The spin of five strongly repelling electrons on a seven-dot piece of the triangular lattice

The dots, with one orbital each, lie on a triangular grid:

           1
 2   3   4
   5   6   7

The 10 nearest-neighbour bonds are 2–3–4, 5–6–7, 1–4, 2–5, 3–5, 3–6, 4–6 and 4–7. The Hamiltonian is H = −t Σ hᵢⱼ + U Σ nᵢ↑nᵢ↓, where hᵢⱼ = Σσ (c†ᵢσ cⱼσ + h.c.) hops along a bond. Here t = 1, so energies are in units of t.

This finite Hubbard model holds five electrons, and E(S) is its lowest energy with total spin S. Which spin does the ground state have at large U, and from which U on can that be proved?

Each U that suffices for the proof is rounded up, as are bounds marked ≤. Ratios come from the printed numbers.

The one-electron levels are −3.237029, −1.391831, −0.316626, 0.586995, 0.725178, 1.735211 and 1.898103. The fully polarized state fills the lowest five, for an energy of −3.6333 at any U. Let T be the hopping, P project on states with no doubly occupied dot, and Q = 1 − P. At U = ∞ only PTP is left.

S | multiplets in P | in Q | lowest of T | lowest of PTP
1/2 | 105 | 385 | −9.5743 | −4.7144
3/2 | 84 | 140 | −7.5955 | −4.3430
5/2 | 21 | 0 | −3.6333 | −3.6333

The doublet wins at U = ∞, and since that state feels no repulsion, its energy E* ≈ −4.7144 is an upper bound at every U. For another spin, let γ be the height of PTP above E*, and κ the depth of T below E*, so that Q(H − E*)Q ≥ U − κ. With B = QTP, the Schur complement shows that this spin lies above E* once U > κ + ‖B(PTP − E*)⁻¹B†‖, and more crudely once U > κ + ‖B‖²/γ. For S = 3/2 the crude value is about 2.8811 + 15.02/0.3714. Keeping all of QHQ gives the exact U at which the spin passes E*. Each value is rounded up and verified (0.07 s in all), and covers every larger U. S = 5/2 has no states in Q, and stays above E*.

S | κ | γ | ‖B‖² | U that suffices: crude | with the resolvent | with all of QHQ
3/2 | 2.8811 | 0.3714 | 15.02 | 43.4 | 39.4 | 34

So the ground state is a doublet for every U ≥ 34. The crude test asks for 1.28 times that, and the resolvent for 1.16 times. The doublet's own energy is lower at finite U, and an upper bound found at one U holds for all smaller U. Using it in place of E* extends the proof a step at a time.

from U | E(1/2) ≤ | first other spin to reach it | proved down to U
34 | −5.2363 | 3/2 | 12.6
12.6 | −5.9763 | 3/2 | 5.24
5.24 | −7.0592 | 3/2 | 1.21
1.21 | −8.7113 | none | 0

Together these prove S = 1/2 for all U ≥ 0. Uncertified values of E(S) − E*, for the spins that depend on U, are:

U | S = 1/2 | S = 3/2
1 | −4.131 | −2.428
2 | −3.547 | −2.056
5 | −2.409 | −1.305
10 | −1.515 | −0.694
20 | −0.850 | −0.231
50 | −0.362 | 0.114
100 | −0.184 | 0.240

Other electron numbers N < 7 go the same way. Near ties at U = ∞ are left undecided.

N | E* | other S | κ | γ | ‖B‖² | U with the resolvent | with all of QHQ
2 | −5.1813 (S = 0) | 1 | −0.5524 | 0.5524 | 0.00 | 0 | 0
3 | −5.6580 (S = 1/2) | 3/2 | −0.7125 | 0.7125 | 0.00 | 0 | 0
4 | −5.5967 (S = 0) | 1 | 2.5858 | 0.0626 | 15.18 | 204 | 198
4 | the same | 2 | −1.2382 | 1.2382 | 0.00 | 0 | 0
6 | −2.784 (S = 0 or 1, within 0.01) | – | – | – | – | – | –